Two electrons in H₆⁴⁺, with neighbouring nuclei 0.8 bohr apart

Nuclei of charges 1, 1, 1, 1, 1 and 1 are fixed on one triangle and then the other of a right prism with all edges 0.8 bohr. In atomic units and in the continuum, an electron has h = −∇²/2 − Σ Zₖ/rₖ. Bound the lowest level E of H = h₁ + h₂ + 1/r₁₂.

Final and intermediate bounds are rounded outwards (lower ones down, upper ones up). Gaps come from the printed bounds.

1. The united atom. Sharing the kinetic energy and the repulsion as 1/6, 1/6, 1/6, 1/6, 1/6, 1/6 makes H an average of ions of charge 6. Their bare ground state has ⟨r₁₂⟩ = 35/96, so Bazley's projection gives E ≥ −36 + min(96/35, 27/2) = −1164/35 ≥ −33.26.

2. The two lowest levels e₁ and e₂ of h. With K = (κ² − ∇²)/2, each 1/rₖ is K/κ on e^(−κrₖ) and at most K/(2κ) on its K-orthogonal complement (Coulomb Sturmians). In K's inner product their normalized overlap is S = (1 + κd)e^(−κd) at distance d. So h's nth level is at least −κ²/2 if Σ Zₖ + λₙ ≤ 2κ, where λₙ is the nth largest eigenvalue of SₖₗZₗ.
At κ = 3.86, S is at most 0.1864 (d = 0.8) and 0.0681 (d = 0.8√2), and λ₁ is at most the largest row sum:
nuclei 1, 2, 3, 4, 5 and 6: 1 + 3·0.1864 + 2·0.0681 ≤ 1.696
As 6 + 1.696 ≤ 2·3.86, e₁ ≥ −3.86²/2 ≥ −7.45.
At κ = 3.53, S, rounded up by less than 0.001, is 0.228 and 0.093, and by interlacing λ₂ is at most the largest absolute row sum after subtracting 0.227 from every S:
nuclei 1, 2, 3, 4, 5 and 6: 0.773 + 3·0.001 + 2·0.135 = 1.046
As 6 + 1.046 ≤ 2·3.53, e₂ ≥ −6.24. Without repulsion, E ≥ −2·7.45 = −14.9.

3. Projecting on the unknown orbital. With Δ = e₂ − e₁, the dipole sum rule limits each coordinate's variance in h's ground state to 1/(2Δ), so ⟨r₁₂⟩ ≤ √(3/Δ) for two electrons in it. Bazley's bound 2e₁ + min(√(Δ/3), Δ) rises with both levels, so their lower bounds may stand in.
E ≥ −2·7.45 + min(√(1.21/3), 1.21) ≥ −14.27.

4. A trial state. Put both electrons in (1 + s)e^(−s) at the centre of charge, with s = 2.8r. Its kinetic energy is (3/14)·2.8², its self-repulsion is (5373/12544)·2.8, and its potential is 2.8·v(s), with v = 1/s − (1/s + 19/14 + 5s/7 + s²/7)e^(−2s).
Charge 6 at distance 0.8√(7/12): s ≤ 1.7109 and v ≥ 0.46752.
So E ≤ (3/7)·2.8² − 5.6·(6·0.46752) + (5373/12544)·2.8 ≤ −11.14.

Result: −14.27 ≤ E ≤ −11.14. Relative to the trial state's total binding, 11.14, the gaps are 199% (united atom), 33.8% (no repulsion) and 28.1% (sum rule). A Gaussian basis gives e₁ ≈ −6.35 and e₂ ≈ −3.95 (uncertified), with which step 3 would give −11.81.

Second case. Nuclei of charges 1, 1, 1, 1, 1 and 1 are fixed on one triangle and then the other of a right prism with all edges 1.1 bohr.

1. The united atom. As in the last case.

2. The two lowest levels e₁ and e₂ of h.
At κ = 3.66, S is at most 0.0897 (d = 1.1) and 0.0226 (d = 1.1√2), and λ₁ is at most the largest row sum:
nuclei 1, 2, 3, 4, 5 and 6: 1 + 3·0.0897 + 2·0.0226 ≤ 1.315
As 6 + 1.315 ≤ 2·3.66, e₁ ≥ −3.66²/2 ≥ −6.70.
At κ = 3.53, S, rounded up by less than 0.001, is 0.101 and 0.027, and by interlacing λ₂ is at most the largest absolute row sum after subtracting 0.100 from every S:
nuclei 1, 2, 3, 4, 5 and 6: 0.9 + 3·0.001 + 2·0.074 = 1.051
As 6 + 1.051 ≤ 2·3.53, e₂ ≥ −6.24. Without repulsion, E ≥ −2·6.70 = −13.4.

3. Projecting on the unknown orbital.
E ≥ −2·6.70 + min(√(0.46/3), 0.46) ≥ −13.01.

4. A trial state. Put both electrons in (1 + s)e^(−s) at the centre of charge, with s = 2.2r. Its kinetic energy is (3/14)·2.2², its self-repulsion is (5373/12544)·2.2, and its potential is 2.2·v(s), with v = 1/s − (1/s + 19/14 + 5s/7 + s²/7)e^(−2s).
Charge 6 at distance 1.1√(7/12): s ≤ 1.8484 and v ≥ 0.44907.
So E ≤ (3/7)·2.2² − 4.4·(6·0.44907) + (5373/12544)·2.2 ≤ −8.83.

Result: −13.01 ≤ E ≤ −8.83. Relative to the trial state's total binding, 8.83, the gaps are 277% (united atom), 51.8% (no repulsion) and 47.3% (sum rule). A Gaussian basis gives e₁ ≈ −5.07 and e₂ ≈ −3.53 (uncertified), with which step 3 would give −9.42.

Third case. Nuclei of charges 1, 1, 1, 1, 1 and 1 are fixed on one triangle and then the other of a right prism with all edges 1.4 bohr.

1. The united atom. Sharing the kinetic energy and the repulsion as 1/6, 1/6, 1/6, 1/6, 1/6, 1/6 makes H an average of ions of charge 6. Their bare ground state has ⟨r₁₂⟩ = 35/96, so Bazley's projection gives E ≥ −36 + min(96/35, 27/2) = −1164/35 ≥ −33.258.

2. The two lowest levels e₁ and e₂ of h.
At κ = 3.57, S is at most 0.0405 (d = 1.4) and 0.0069 (d = 1.4√2), and λ₁ is at most the largest row sum:
nuclei 1, 2, 3, 4, 5 and 6: 1 + 3·0.0405 + 2·0.0069 ≤ 1.136
As 6 + 1.136 ≤ 2·3.57, e₁ ≥ −3.57²/2 ≥ −6.373.
At κ = 3.52, S, rounded up by less than 0.001, is 0.043 and 0.008, and by interlacing λ₂ is at most the largest absolute row sum after subtracting 0.042 from every S:
nuclei 1, 2, 3, 4, 5 and 6: 0.958 + 3·0.001 + 2·0.035 = 1.031
As 6 + 1.031 ≤ 2·3.52, e₂ ≥ −6.196. Without repulsion, E ≥ −2·6.373 = −12.746.

3. Projecting on the unknown orbital.
E ≥ −2·6.373 + min(√(0.177/3), 0.177) = −12.569.

4. A trial state. Put both electrons in (1 + s)e^(−s) at the centre of charge, with s = 1.9r. Its kinetic energy is (3/14)·1.9², its self-repulsion is (5373/12544)·1.9, and its potential is 1.9·v(s), with v = 1/s − (1/s + 19/14 + 5s/7 + s²/7)e^(−2s).
Charge 6 at distance 1.4√(7/12): s ≤ 2.0317 and v ≥ 0.42532.
So E ≤ (3/7)·1.9² − 3.8·(6·0.42532) + (5373/12544)·1.9 ≤ −7.336.

Result: −12.569 ≤ E ≤ −7.336. Relative to the trial state's total binding, 7.336, the gaps are 353% (united atom), 73.7% (no repulsion) and 71.3% (sum rule). A Gaussian basis gives e₁ ≈ −4.234 and e₂ ≈ −3.167 (uncertified), with which step 3 would give −7.872.